Second-order bounds on the electron repulsion of H₂AlOH

H₂AlOH has a symmetric H₂Al–O unit in the yz plane, with z pointing from Al to O, and H′ turned about z by τ from the +y side. It has Al–H = 1.58 Å, Al–O = 1.71 Å, O–H′ = 0.96 Å, ∠HAlO = 118°, ∠AlOH′ = 126° and τ = 0°. Ĥ is the Coulomb Hamiltonian of 8 electrons (16 more are frozen) in 8 orbitals: 8a′² 9a′² 2a″² 10a′² of Hartree–Fock (RHF) in cc-pVDZ, and the lowest 4 of the 5 virtual combinations closest to the STO-3G space. Its rounded integrals define a finite-basis problem, not the continuum one. Energies are in Eh, with totals counted from E(RHF) = −318.564 Eh. The Fock levels are 8a′ −0.547 (46% on O), 9a′ −0.491 (43% on O), 2a″ −0.490 (94% on O), 10a′ −0.425 (68% on H), 3a″ 0.221 (94% on Al), 11a′ 0.342 (55% on Al), 12a′ 0.487 (57% on Al) and 13a′ 0.561 (68% on Al). Percentages are uncertified weights of orbitals on sets of like atoms and, below, of vectors in excitations i → a of the RHF determinant (only the largest are listed).

ψ is the lowest of 924 ¹A′ states (in Cs), and A is the electron repulsion, Σ1/r_ij over pairs of the 8 active electrons (in Eh). Operators are projected on these states. Enclose ⟨A⟩ in ψ with a width quadratic in the error of the trial states φ: configuration interaction truncated by excitation rank. A sharp floor under the second level may be used. Bounds are rounded outwards. Widths are taken from the printed bounds; other table entries, intermediate steps and diagnostics use unrounded values.

As exceptions, shares of the width and ratios quoted in the text come from the printed numbers. The bound s on the sine of φ's angle to ψ is rounded up.

On the ¹A′ states, verified factorizations give A₋ = 7.9 ≤ A ≤ A₊ = 12.22. The second ¹A′ level (84% 2a″ → 3a″), rounded down, is β = 0.383. A verified Cholesky factorization of Ĥ − β plus a rank-one term proves that only ψ lies below it (this step needs the whole matrix, and is not timed below). Let E and a be the means in φ, r = (Ĥ − E)φ, σ = ‖r‖ and f = (A − a)φ. By Temple and Eckart, the sine of φ's angle to ψ is at most s = σ/√(σ² + (β − E)²).

For x ⊥ φ, subtracting [Ĥ, |x⟩⟨φ| − |φ⟩⟨x|] from A leaves ⟨A⟩ unchanged since ψ is an eigenstate (the hypervirial theorem). In φ, the mean becomes a′ = a − 2⟨r, x⟩ and the spread ρ = ‖f − Kx‖, where K is Ĥ − E projected off φ. Splitting ψ along and across φ then puts ⟨A⟩ between a′ ∓ 2sρ + s²(A∓ − a′ ∓ 2σ‖x‖), and solving Kx ≈ f removes the term linear in s.

CISDT has E = −0.0260 and σ = 0.02690, so s = 0.02690/√(0.02690² + 0.4090²) ≈ 0.0657. It has a = 9.2152, ‖f‖ = 0.5250 and ⟨r, f⟩ = 0.000699. On f, K has mean 0.62543 and root mean square 0.66390, so the best multiple is x = (0.62543/0.66390²) f = 1.42 f, with ρ = 0.5250×√(1 − (0.62543/0.66390)²) ≈ 0.176. With x minimizing ρ among m vectors f, Kf, …:
m | ms | ρ | ‖x‖ | a′ | 2sρ | lower | upper
0 | – | 0.525 | 0 | 9.2152 | 0.0689 | 9.14 | 9.30
1 | 2 | 0.176 | 0.745 | 9.2133 | 0.0231 | 9.184 | 9.250
2 | 7 | 0.0825 | 0.877 | 9.2139 | 0.0108 | 9.197 | 9.238
4 | 11 | 0.0320 | 0.930 | 9.2138 | 0.00420 | 9.203 | 9.232
8 | 16 | 0.00444 | 0.947 | 9.2137 | 0.000582 | 9.207 | 9.228
16 | 22 | 4.84×10⁻⁵ | 0.948 | 9.2137 | 6.35×10⁻⁶ | 9.207 | 9.227

At m = 8 the bounds are 9.2137 − 0.000582 − 0.00431×(1.314 + 0.051) and 9.2137 + 0.000582 + 0.00431×(3.006 + 0.051). The two terms in ρ are then 5.5% of the width, against 86% at m = 0. The last x is 53% 2a″ → 3a″, 23% 9a′ → 11a′ and 7.9% 10a′ → 13a′, and its largest contributions to a′ − a are −9.9×10⁻⁵ (9a′² 10a′² → 11a′² 13a′²), −6.1×10⁻⁵ (9a′ 2a″ 10a′² → 3a″ 11a′² 12a′) and −5.9×10⁻⁵ (2a″² 10a′² → 3a″² 11a′²).

Diagonalization gives 9.213760, from which these errors are counted. Each row uses the first m within 15% of its best width, and the last column divides its width by 0.0635, the distance from RHF's 9.2773 to the uncertified true 9.2138 (A₋ or A₊ marks a bound no better than that):
φ | dimension | σ | s | error of a | of the last a′ | width at m = 0 | m used | lower | upper | relative width
RHF | 1 | 0.179 | 0.424 | 0.064 | −0.0051 | 1.8 | 4 | 8.87 | 9.86 | 16
CISD | 87 | 0.0399 | 0.0973 | 0.0031 | 4.3×10⁻⁵ | 0.25 | 8 | 9.199 | 9.245 | 0.72
CISDT | 299 | 0.0269 | 0.0657 | 0.0015 | −1.4×10⁻⁵ | 0.16 | 8 | 9.207 | 9.228 | 0.33
CISDTQ | 625 | 0.00479 | 0.0118 | 3.1×10⁻⁵ | 4.3×10⁻⁷ | 0.026 | 16 | 9.21357 | 9.21418 | 0.0096
CISDTQ5 | 837 | 0.00155 | 0.00379 | 5.1×10⁻⁶ | <10⁻⁸ | 0.0081 | 16 | 9.213740 | 9.213803 | 0.00099

From CISD to CISDTQ5, s falls 26-fold, the plain width 31-fold and the corrected one 730-fold. The RHF value, 9.2773027, is first excluded by CISD, and CISDTQ5 proves that correlation in this space lowers ⟨A⟩ by 0.063499 to 0.063563 Eh.

Changing Al–H from 1.58 Å, with new orbitals, CISDTQ5 gives:
Al–H | RHF | range | s | m | ρ | a′ | lower | upper
1.40 Å | 9.616 | [8.12, 13.32] | 0.0020 | 16 | 2.7×10⁻⁵ | 9.566265 | 9.566259 | 9.566281
1.80 Å | 8.946 | [7.54, 11.97] | 0.0058 | 16 | 5.3×10⁻⁵ | 8.87362 | 8.87357 | 8.87373
2.10 Å | 8.584 | [7.05, 11.91] | 0.011 | 16 | 9.6×10⁻⁵ | 8.50500 | 8.50482 | 8.50540
2.50 Å | 8.213 | [6.52, 11.89] | 0.028 | 16 | 0.00029 | 8.1394 | 8.1380 | 8.1424

So ⟨A⟩ falls at each step from 1.40 Å to 2.50 Å.